14 repelling beads joined by 21 springs into a prism over a 7-gon

Classical beads a to n move in three dimensions. Each of the springs ab, ag, ai, bc, bj, cd, ck, de, dl, ef, em, fg, fn, gh, hi, hn, ij, jk, kl, lm, mn has the energy r²/2, and each of the 91 pairs of beads adds 1/r³, r being their distance. Springs can cross. Enclose the lowest energy E₀.

Bounds are rounded outwards (lower ones down, upper ones up), the best c down, and energies in other dimensions up. Gaps come from the printed bounds.

For any w > 0, 1/r³ ≥ m(w) − wr²/2 with m = (5/2)(w/3)^(3/5), and equality at w = 3/r⁵. Giving each pair a weight w leaves Σ m(w) plus a quadratic form in the positions, with the matrix Ω = L − L(w), where L is the springs' graph Laplacian and L(w) that of the weights. So Ω ⪰ 0 proves E₀ ≥ Σ m(w).

Equal weights. The degrees are 3, 3, 3, 3, 3, 3, 3, 3, 3, 3, 3, 3, 3, 3, and det(λ − L) = λ(λ − 2)(λ³ − 7λ² + 14λ − 7)²(λ³ − 13λ² + 54λ − 71)². Its lowest nonzero root, 0.753, must cover the eigenvalue 14w of L(w), so w = 0.05378 (rounded down) and E₀ ≥ 20.37.

Paths. There are 21, 28, 28, 14 pairs at graph distances D = 1, 2, 3, 4. Try w = c/D⁵. By Cauchy–Schwarz a pair's r² is at most D times the sum of r² along a shortest path, so it loads each spring there by c/D⁴, shared equally among such paths. The loads, divided by c, are
ab ag bc cd de ef fg hi hn ij jk kl lm mn: 1 + 3/16 + 5/81 + 3/256 = 1.2609
ai bj ck dl em fn gh: 1 + 2/16 + 2/81 + 2/256 = 1.1575
Loads up to 1 keep Ω ⪰ 0, so c ≈ 0.7931. The unrounded c gives m ≈ 1.1253, 0.1407, 0.0417, 0.0176 and E₀ ≥ 28.98. Testing Ω directly allows c = 0.8533, for 30.28.

Free weights. E is convex in the Gram matrix of the beads, so its minimum in 13 dimensions is easy to find, and its unrounded distances give the best w, here rounded down.
pairs | D | r | w | m
ab ag bc cd de ef fg hi hn ij jk kl lm mn | 1 | 1.368 | 0.626 | 0.97636
ai bj ck dl em fn gh | 1 | 1.332 | 0.714 | 1.05654
ac af bd bg ce df eg hj hm ik in jl km ln | 2 | 2.464 | 0.033 | 0.16702
ah aj bi bk cj cl dk dm el en fh fm gi gn | 2 | 1.909 | 0.118 | 0.35875
ad ae be bf cf cg dg hk hl il im jm jn kn | 3 | 3.073 | 0.0109 | 0.08593
ak an bh bl ci cm dj dn eh ek fi fl gj gm | 3 | 2.802 | 0.0173 | 0.11337
al am bm bn ch cn dh di ei ej fj fk gk gl | 4 | 3.349 | 0.00711 | 0.06650
Ω has the diagonal 0.661, 0.661, 0.661, 0.661, 0.661, 0.661, 0.661, 0.661, 0.661, 0.661, 0.661, 0.661, 0.661, 0.661, and exact elimination finds only the positive pivots 0.661, 0.450, 0.379, 0.346, 0.333, 0.333, 0.008, 0.520, 0.287, 0.177, 0.09, 0.02, 0.01. So E₀ ≥ 32.146. Weights of 14 digits (0.02 s) give 32.177017, and with the best of 150 descents in 3D,
32.177017 ≤ E₀ ≤ 32.177018.

Relative to the upper bound, the gap is 37% with equal weights, 9.9% with paths, 5.9% with the best c and under 0.0001% with free weights. The relaxed optimum spans 3 dimensions (numerically), with Σx² = 17.4, 17.4, 6.21 along its principal axes. The best energies found in 1D (99.2222) and in 2D (36.8947) obey the same bound.